A lower bound on the ²P° energy of Rh⁴⁰⁺ from three moments of the distance between electrons

In Rh⁴⁰⁺, N = 5 electrons move around a fixed nucleus of charge Z = 45. In atomic units their nonrelativistic Hamiltonian is H = Σ h_i + Σ 1/r_ij, with h = −½∇² − Z/r and the second sum over the 10 pairs. We bound E, the lowest energy with total spin S = 1/2, orbital angular momentum L = 1 and odd parity, in the continuum and not just in a basis set. H conserves those and the z components of S and L, so we fix them all. States and levels of H always mean those of this sector. Working is shown rounded, but the final bounds have been verified in interval arithmetic from the exact integrals. Bounds on E are rounded outwards, and the windows between them come from the printed numbers. Some other working uses unrounded values, so its last digits may not match, and a number printed as zero may only be small.

Shells and pairs
The levels of h are −Z²/2n², which is −1012.5 for the K shell (1s) and −253.125 for the L shell (2s and 2p). Call everything orthogonal to them external, or X. There h ≥ −Z²/18 = −112.5. The lowest occupation of the shells is K²L³, with a one-electron energy of −(11/8)Z² = −2784.375. It has two ²P° terms, from the configurations A = 1s² 2s² 2p and B = 1s² 2p³.

The mean of any function of r₁₂ in a pair state is a combination of the direct and exchange radial integrals F^k and G^k of its k-th Legendre component. For Z = 1 these are:
integral | r₁₂ | 1/r₁₂ | 1/r₁₂²
F⁰(1s,1s) | 35/16 | 5/8 | 2/3
F⁰(1s,2s) | 1007/162 | 17/81 | 0.09007
G⁰(1s,2s) | −896/19683 | 16/729 | 512/10935
F⁰(1s,2p) | 2549/486 | 59/243 | 0.08833
G¹(1s,2p) | −896/2187 | 112/2187 | 256/3645
F⁰(2s,2s) | 2167/256 | 77/512 | 4/105
F⁰(2s,2p) | 2001/256 | 83/512 | 17/420
G¹(2s,2p) | −837/256 | 45/512 | 3/56
F⁰(2p,2p) | 1815/256 | 93/512 | 11/210
F²(2p,2p) | −165/256 | 45/512 | 2/21

They scale as 1/Z, Z and Z². Here are the pair states at Z = 45, with the mean number of pairs that the ²P° terms have in each.
pair | number in A | number in B | integrals | ⟨r₁₂⟩ | ⟨1/r₁₂⟩ | ⟨1/r₁₂²⟩
1s² ¹S | 1 | 1 | F⁰ | 0.04861 | 28.12 | 1350
1s2s ¹S | 1 | 0 | F⁰ + G⁰ | 0.1371 | 10.43 | 277.2
1s2s ³S | 3 | 0 | F⁰ − G⁰ | 0.1391 | 8.457 | 87.57
1s2p ¹P° | 1/2 | 3/2 | F⁰ + (1/3)G¹ | 0.1135 | 11.69 | 226.3
1s2p ³P° | 3/2 | 9/2 | F⁰ − (1/3)G¹ | 0.1196 | 10.16 | 131.5
2s² ¹S | 1 | 0 | F⁰ | 0.1881 | 6.768 | 77.14
2s2p ¹P° | 1/2 | 0 | F⁰ + (1/3)G¹ | 0.1495 | 8.613 | 118.1
2s2p ³P° | 3/2 | 0 | F⁰ − (1/3)G¹ | 0.1979 | 5.977 | 45.80
2p² ¹S | 0 | 2/3 | F⁰ + (2/5)F² | 0.1518 | 9.756 | 183.2
2p² ³P | 0 | 3/2 | F⁰ − (1/5)F² | 0.1604 | 7.383 | 67.50
2p² ¹D | 0 | 5/6 | F⁰ + (1/25)F² | 0.1570 | 8.332 | 113.8
The pairs 2s² ¹S and 2p² ¹S have the same symmetry. The element between them, −G¹(2s,2p)/√3, is 0.04195 for r₁₂, −2.283 for 1/r₁₂ and −62.63 for 1/r₁₂². That is all that connects A and B, with a factor √6/3.

The upper bound
Summed over the pairs, the repulsion is 28.12 + 10.43 + 3·8.457 + (1/2)·11.69 + (3/2)·10.16 + 6.768 + (1/2)·8.613 + (3/2)·5.977 = 105.1 in A, likewise 115.9 in B, and −1.9 between them. The lower eigenvalue of that matrix is 104.7, so the hydrogenic state has the energy −2679.6. With Z − q in place of Z in its orbitals, it has −(11/8)(Z² − q²) + 2.328(Z − q). That is least at q = 0.846, and gives E ≤ −2680.6. Hydrogenic orbitals with the separate charges 44.7 for 1s, 43.6 for 2s and 42.8 for 2p, made orthogonal in order of n, give E ≤ −2680.8 from A alone.

A first lower bound
Bazley's inequality says that 1/r₁₂ ≥ Π(Π r₁₂ Π)⁻¹Π for any projector Π on pair states. For each pair we may choose Π according to where the other electrons are, since that commutes with everything that acts on the pair. Take Π to project on the KK, KL or LL pair states, whichever makes the number of K electrons 2. The resulting Hamiltonian conserves the occupation of the shells. With two K electrons, each pair within the K and L shells keeps a repulsion of 1/⟨r₁₂⟩. The exception is 2s² ¹S with 2p² ¹S, whose 2 × 2 matrix has to be inverted. That gives them 5.665 and 7.019, with −1.565 between them. All other pairs keep nothing.

In K²L³ the repulsion kept is 20.57 + 7.293 + 3·7.187 + (1/2)·8.809 + (3/2)·8.362 + 5.665 + (1/2)·6.690 + (3/2)·5.053 = 83.0 in A, likewise 90.8 in B, and −1.3 between them. The lower eigenvalue of that matrix is 82.8, which gives an energy of −2701.6. In K²L²X, the K and L electrons must have spin 0 or 1. Of such terms, 1s² 2s² with 1s² 2p² ¹S keeps the least repulsion, 20.57 + 7.293 + 3·7.187 + 5.665 = 55.1 in 1s² 2s², likewise 61.5 in 1s² 2p², and −1.6 between them. The lower eigenvalue of that matrix is 54.7. In the same way, each other occupation that occurs in the sector has a floor under its energy.
occupation | one-electron energy ≥ | lowest term | repulsion kept | floor
K²L²X | −2643.8 | 1s² 2s² with 1s² 2p² ¹S | 54.7 | −2589.0
K²LX² | −2503.1 | 1s² 2s ²S | 35.0 | −2468.1
KL⁴ | −2025.0 | – | 0 | −2025.0
KL³X | −1884.4 | – | 0 | −1884.4
KL²X² | −1743.8 | – | 0 | −1743.8
L⁵ | −1265.6 | – | 0 | −1265.6
L⁴X | −1125.0 | – | 0 | −1125.0
L³X² | −984.4 | – | 0 | −984.4
Of the remaining occupations that symmetry doesn't rule out, K²X³ has the lowest floor, −2341.9.
Every floor is higher, so E ≥ −2701.7.

Spending the spare energy
The other occupations have energy to spare, and we can trade it for more repulsion in the lowest one. Write V = 1/r₁₂, W = Π(Π r₁₂ Π)⁻¹Π and Q = 1 − Π. Bazley's inequality loses Δ = ΠVΠ − W. For any operator Y, expanding (1 − r₁₂Y)†V(1 − r₁₂Y) ≥ 0 gives V ≥ Y + Y† − Y†r₁₂Y. With Y = (1 − τ)W + τVΠ, that is V ≥ ΠVΠ − (1 − τ)²Δ + τ(QVΠ + ΠVQ). The last term takes the pair out of Π, and we remove it by completing a square with any κ > 0:
V ≥ ΠVΠ − (1 − τ)²Δ − τ²σ²/κ − κQ, where σ² = ΠV²Π − (ΠVΠ)².
The best τ is Δκ/(Δκ + σ²), which recovers τΔ. In return, a pair that is outside Π now attracts with strength κ. We use this only where the other electrons' shells are those of K²L³ less a pair in Π, with its own κ and τ for KK, KL and LL pairs, and keep Bazley's inequality elsewhere.

For example, 1s2s ³S has Δ = 8.457 − 1/0.1391 = 1.27 and σ² = 87.57 − 8.457² = 16.1. For small κ a class of pairs recovers about κΔ²/σ². Summed over the pairs:
pairs | Δ | σ² | Δ²/σ² in A
KK | 7.55 | 559 | 0.10
KL | 11.1 in A, 12.4 in B | 304 in A, 262 in B | 0.40
LL | 3.45 in A, 5.18 in B, −0.586 between | 63.2 in A, 112 in B, −20.3 between | 0.19

Each other occupation pays for every pair whose removal leaves the same shells as removing a pair from K²L³. Its spare energy, the height of its floor above −2701.6, has to cover both that payment and the gain in the bound.
occupation | spare energy | payment
K²L²X | 112.6 | 2κ_KL + 2κ_LL
K²LX² | 233.5 | κ_LL
KL⁴ | 676.6 | 4κ_KK + 6κ_KL
KL³X | 817.2 | κ_KK + 3κ_KL
KL²X² | 957.9 | κ_KL
L⁵ | 1436 | 10κ_KK
L⁴X | 1577 | 4κ_KK
L³X² | 1717 | κ_KK

The occupation with the least to spare for each payment is K²L²X. A unit of its spare energy buys at first 0.40/2 = 0.20 from KL pairs or 0.19/2 = 0.094 from LL pairs. It pays nothing for KK pairs, so only the other occupations limit κ_KK. We optimize the prices in several forms, to two digits, and note which occupation has the least left over.
form | κ_KK | κ_KL | κ_LL | least left over | gain
all equal | 25 | 25 | 25 | K²L²X | 9.2
only KK pairs | 140 | 0 | 0 | L⁵ | 4.9
only KK and KL pairs | 91 | 50 | 0 | K²L²X | 11.4
only KK and LL pairs | 140 | 0 | 52 | K²L²X | 7.4
all free | 110 | 35 | 15 | K²L²X | 12.3

The proof
KK pairs: σ²/κ is 559/110 = 5.08, so take τ = 0.60 ≈ 7.55/(7.55 + 5.08). The loss is 0.40²·7.55 + 0.60²·5.08 = 3.04.
KL pairs: σ²/κ is 304/35 = 8.68, so take τ = 0.56 ≈ 11.1/(11.1 + 8.68). The loss is 0.44²·11.1 + 0.56²·8.68 = 4.87 in A, 4.75 in B.
LL pairs: σ²/κ is 63.2/15 = 4.21, so take τ = 0.45 ≈ 3.45/(3.45 + 4.21). The loss is 0.55²·3.45 + 0.45²·4.21 = 1.90 in A, 3.08 in B, −0.452 between.
So K²L³ keeps a repulsion of 95.2 in A, 105.0 in B and −1.4 between them, with the lower eigenvalue 95.0, for an energy of −2689.3. After paying, the lowest other floors are −2589.0 − 2·35 − 2·15 = −2689.0 for K²L²X, −2025.0 − 4·110 − 6·35 = −2675.0 for KL⁴ and −2468.1 − 15 = −2483.1 for K²LX².

Result
−2689.4 ≤ E ≤ −2680.8. The window of 8.6 is 8.2% of the hydrogenic state's repulsion, where Bazley's inequality alone left 20.9.